SU(2) electrons at fillings 1/5, 4/5 and 3/2 of the n = 2 Landau level, in an inversion layer

Electrons with two degenerate flavours on the infinite plane are confined to the n = 2 Landau level, with ν particles per flux quantum. Lengths are in magnetic lengths ℓ, and energies in e²/ℓ. The Coulomb law is averaged over a frozen Fang–Howard profile of density ∝ z² exp(−z). The pair potential v(r) has the transform v̂(k) = (2π/k)(8 + 9k + 3k²)/(8(1 + k)³). The level's form factor is F = 1 − x + (1/8)x², with x = k². We bound ε, the least interaction energy per particle less the uniform mean field, over all flavour states, in this projected model.

Bounds are rounded outwards: lower ones and their terms down, and upper ones (the trial states' energies) up. Gaps and percentages come from the printed numbers.

The guiding centres Rⱼ have a structure factor s = ⟨|Σⱼ exp(ik·Rⱼ)|²⟩/N ≥ 0, averaged over angles and without the mean density's peak. Write x = k² and [f] = ∫s f exp(−x/2) dx. A particle has on average aₘ = 2ν − 2(−1)ᵐ + [Lₘ] ≥ 0 partners of relative angular momentum m, with Laguerre's Lₘ(x). Swapping a pair's flavours gives −(−1)ᵐ, so the SU(2) generators' structure factor, also nonnegative, has moments [Lₘ]′ = 3 − (3/2)aₘ for even m and −3 + (1/2)aₘ for odd m. Pairs of holes can't be negative in number either, so aₘ ≥ 12 − 12/ν for odd m and 4 − 4/ν for even m. With U = (1 − x + (1/8)x²)² v̂/(4π), ε = ε₀ + [U]/2, where ε₀ = −½∫U exp(−x/2) dx = −0.189473, rounded down. Since s ≥ 0, any W ≤ U has [W] ≤ [U], and any Y ≥ 0 has [Y] ≥ 0. A certificate is a W whose moment the constraints bound from below. Interval arithmetic proves each inequality for all x > 0.

ν = 1/5.
W = 0.01713L₀ + 0.007515L₂ + 0.006625L₃ + 0.011335L₄ + 0.005L₅ + 0.00183L₆ + 0.00051L₇ = 0.049945 − 0.119795x + 0.18356x²/2 − 0.156415x³/6 + 0.081635x⁴/24 − 0.02669x⁵/120 + 0.0054x⁶/720 − 0.00051x⁷/5040 ≤ U
Y = 0.00002L₀ + 0.00001L₂ − 0.00001L₃ + 0.00001L₄ = 0.00003 − 0.00003x + 0.00004x²/2 − 0.00003x³/6 + 0.00001x⁴/24 ≥ 0

x | 0.5 | 1.3 | 1.9 | 4.7 | 6.6 | 10.6 | 15
U | 0.07955 | 0.00098 | 0.01772 | 0.03325 | 0.00065 | 0.3400 | 2.445
W | 0.00994 | 0.00097 | 0.01402 | 0.03317 | −0.00406 | 0.3393 | 2.362
Y | 0.00002 | 0.00002 | 0.00002 | 0.00002 | 0.00006 | 0.00126 | 0.00830

So [W] − [Y]′ = 0.0512 − 0.09989ν + 0.01716a₀ + 0.00753a₂ + 0.00663a₃ + 0.01135a₄ + 0.005a₅ + 0.00183a₆ + 0.00051a₇, and ε ≥ −0.18948 + 0.01561 = −0.17387.

ν = 4/5.
W = 0.004296L₀ + 0.002787L₂ + 0.00414L₄ + 0.000465L₅ = 0.011688 − 0.024459x + 0.032277x²/2 − 0.02121x³/6 + 0.006465x⁴/24 − 0.000465x⁵/120 ≤ U

x | 0.5 | 1.2 | 2 | 4 | 7 | 10 | 15 | 26.5
U | 0.07955 | 0.00005 | 0.02099 | 0.04398 | 0.00040 | 0.2231 | 2.445 | 27.12
W | 0.00307 | 0.00002 | 0.00323 | 0.01082 | 0.00040 | 0.1522 | 2.040 | 27.11

So [W] = 0.021516 − 0.023376ν + 0.004296a₀ + 0.002787a₂ + 0.00414a₄ + 0.000465a₅, and ε ≥ −0.18948 + 0.00140 = −0.18808.

ν = 3/2.
W = 0.005475L₀ + 0.00345L₂ + 0.00522L₄ + 0.00099L₅ = 0.015135 − 0.03273x + 0.04467x²/2 − 0.03078x³/6 + 0.01017x⁴/24 − 0.00099x⁵/120 ≤ U
Y = 0.00001L₀ ≥ 0

x | 0.5 | 1.2 | 2.4 | 4 | 7.5 | 9.6 | 16.9
U | 0.07955 | 0.00005 | 0.03282 | 0.04398 | 0.00680 | 0.1616 | 4.273
W | 0.00374 | 0.00001 | 0.00772 | 0.01329 | 0.00678 | 0.1470 | 4.273
Y | 0.00001 | 0.00001 | 0.00001 | 0.00001 | 0.00001 | 0.00001 | 0.00001

So [W] − [Y]′ = 0.003715 + 0.00549(a₀ − 4/3) + 0.00345(a₂ − 4/3) + 0.00522(a₄ − 4/3) + 0.00099(a₅ − 4), and ε ≥ −0.18948 + 0.00185 = −0.18763.

Upper bounds come from Hartree–Fock states with full flavours and one partly filled. Uniform occupation f of a flavour gives its particles fε₀.

State | ν = 1/5 | ν = 4/5 | ν = 3/2
uniform occupation | −0.0378 | −0.1515 | −0.1578
stripes | −0.1490 (period 6.4) | −0.1793 (period 6.4) | −0.1831 (period 6.2)
triangular Wigner crystal | −0.1621 | −0.1826 (of holes) | −0.1817
triangular crystal of 2-particle bubbles | −0.1570 | −0.1813 (of holes) | −0.1825
triangular crystal of 3-particle bubbles | −0.1316 | −0.1750 (of holes) | −0.1834
triangular crystal of 4-particle bubbles | – | – | −0.1832

Optimized lower bounds follow, first from the pair constraints up to a given m, and last with one group of them left out.

Constraints | ν = 1/5 | ν = 4/5 | ν = 3/2 | Time
s ≥ 0 alone | −0.1895 | −0.1895 | −0.1895 | –
m ≤ 1 | −0.1895 | −0.1895 | −0.1895 | 0.1 s
m ≤ 3 | −0.1895 | −0.1895 | −0.1895 | 0.1 s
m ≤ 5 | −0.1763 | −0.1881 | −0.1877 | 0.1 s
m ≤ 7 | −0.1738 | −0.1879 | −0.1877 | 0.1 s
m ≤ 11 | −0.1736 | −0.1879 | −0.1876 | 0.2 s
m ≤ 15 | −0.1736 | −0.1879 | −0.1876 | 0.3 s
m ≤ 19 | −0.1735 | −0.1879 | −0.1876 | 0.4 s
m ≤ 19 without aₘ ≥ 0 | −0.1895 | −0.1895 | −0.1876 | –
m ≤ 19 without the flavour channel | −0.1735 | −0.1879 | −0.1876 | –
m ≤ 19 without hole pairs | – | – | −0.1895 | –

With gaps relative to the best trial energy:
At ν = 1/5, −0.1735 ≤ ε ≤ −0.1621 (7.0%); at maximal polarization, the pair constraints of the one partly filled flavour give no better bound.
At ν = 4/5, −0.1879 ≤ ε ≤ −0.1826 (2.9%); at maximal polarization, the pair constraints of the one partly filled flavour give ε ≥ −0.1855.
At ν = 3/2, −0.1876 ≤ ε ≤ −0.1834 (2.3%); at maximal polarization, the pair constraints of the one partly filled flavour give no better bound.

The first amplitudes at the relaxations' optima are uncertified, and 0 means under 0.0005.

m | 0 | 1 | 2 | 3 | 4 | 5 | 6 | 7
pseudopotential Vₘ | 0.327 | 0.280 | 0.265 | 0.244 | 0.231 | 0.210 | 0.193 | 0.180
ν = 1/5: aₘ with pair constraints | 0 | 0.18 | 0 | 0 | 0 | 0 | 0 | 0
in the best trial state | 0 | 0.01 | 0 | 0.17 | 0 | 0.71 | 0 | 1.39
ν = 4/5: aₘ with pair constraints | 0 | 3.22 | 0 | 2.93 | 0 | 0.79 | 4.23 | 0
in the best trial state | 0 | 3.00 | 0 | 3.04 | 0 | 3.18 | 0 | 3.35
ν = 3/2: aₘ with pair constraints | 1.33 | 4.72 | 1.33 | 4.21 | 1.33 | 4.00 | 1.70 | 5.43